A massless particle in a Navarro–Frenk–White halo: local-energy bounds for a nonlocal operator

In the continuum in three dimensions (ħ = c = 1), H = |p| + V(r), where |p| = √(−∇²) and V = −2 ln(1 + r)/r. Bound the lowest level E for ℓ = 0 and ℓ = 1. Gaps are relative to the binding energy.

Bounds are rounded outwards (lower ones down, upper ones up). Gaps come from the printed numbers.

Dividing out r^ℓ turns each sector into the radial problem in D = 3 + 2ℓ dimensions. The kernel of |p| is negative off the diagonal, so Barta's inequality survives: E ≥ inf L, with L = V + (|p|ψ)/ψ, for any positive ψ. Take ψ = z^h Q(z), with z = a²/(a² + r²), h = (D + 1)/2 and a polynomial Q. Since z^h is the Poisson kernel, |p| acts on it by a derivative in a, and further derivatives give |p|z^(h+j) = z^h Tⱼ(z)/a, with T₀ = 2hz − 1 and Tⱼ₊₁ = Tⱼ + [Tⱼ/2 − (1 − z)(hTⱼ + zTⱼ′)]/(h + j). For each number of terms, a is chosen anew and linear programs choose Q, which is rounded to integers, and interval arithmetic proves each infimum. The tables show L at a few radii, the Ritz upper bound from the same functions, and the gap between the two bounds.

For ℓ = 0, D = 3, and the recursion starts with T₀ = −1 + 4z, T₁ = −1/4 − 2z + 6z², T₂ = −1/8 − z/2 − 3z² + 8z³ and T₃ = −5/64 − z/4 − 3z²/4 − 4z³ + 10z⁴.
- a = 2.5 and Q = 1 give L = V + (−2 + 8z)/5 ≥ −0.82, tightest at r ≈ 0 and 6.6. This ψ has ⟨|p|⟩ = 3/5 and ⟨V⟩ ≈ −1.1395.
- a = 2.5 and Q = 21 − 36z + 22z² give L = V + (−59 + 580z − 1128z² + 704z³)/(10Q) ≥ −0.642, tightest at r ≈ 1.6 and 8.1.
- a = 2.5 and Q = 135 − 435z + 794z² − 738z³ + 279z⁴ − z⁵ give L ≥ −0.591, tightest at r ≈ 0, 1.3, 2.9 and 7.8.
- With two or four terms the search removed under 15% of the error, so no bound is listed.
terms | L(0.6) | L(1.5) | L(3) | L(6) | L(15) | lower | upper | gap | lower bound's time
1 | −0.454 | −0.445 | −0.668 | −0.812 | −0.726 | −0.82 | −0.5395 | 49% | 10 ms
3 | −0.419 | −0.638 | −0.545 | −0.621 | −0.590 | −0.642 | −0.5763 | 11% | 0.3 s
6 | −0.462 | −0.587 | −0.590 | −0.586 | −0.547 | −0.591 | −0.5778 | 2.3% | 0.4 s
With up to eight terms Ritz reaches −0.5778, which leaves a gap of 2.3% of the binding energy, itself about 0.578.

For ℓ = 1, D = 5, and the recursion starts with T₀ = −1 + 6z, T₁ = −1/6 − 2z + 8z², T₂ = −1/16 − 3z/8 − 3z² + 10z³ and T₃ = −1/32 − 3z/20 − 3z²/5 − 4z³ + 12z⁴.
- a = 3 and Q = 1 give L = V + (−1 + 6z)/3 ≥ −0.65, tightest at r ≈ 10. This ψ has ⟨|p|⟩ = 5/6 and ⟨V⟩ ≈ −1.0112.
- a = 4 and Q = 3 − 7z + 5z² give L = V + (−103 + 1446z − 3408z² + 2400z³)/(192Q) ≥ −0.414, tightest at r ≈ 3.0 and 15.
- a = 5 and Q = 18 − 53z + 35z² + 121z³ − 231z⁴ + 118z⁵ give L ≥ −0.345, tightest at r ≈ 0, 2.8 and 17.
- With two or four terms the search removed under 15% of the error, so no bound is listed.
terms | L(1.2) | L(4) | L(8) | L(15) | L(40) | lower | upper | gap | lower bound's time
1 | 0.077 | −0.418 | −0.636 | −0.626 | −0.508 | −0.65 | −0.1778 | 146% | 10 ms
3 | 0.066 | −0.332 | −0.349 | −0.413 | −0.344 | −0.414 | −0.3155 | 30% | 0.3 s
6 | −0.034 | −0.320 | −0.325 | −0.342 | −0.295 | −0.345 | −0.3225 | 7.0% | 0.6 s
With up to eight terms Ritz reaches −0.3225, which leaves a gap of 7.0% of the binding energy, itself about 0.323.

The step from ℓ = 0 to ℓ = 1 is between 0.232 and 0.269.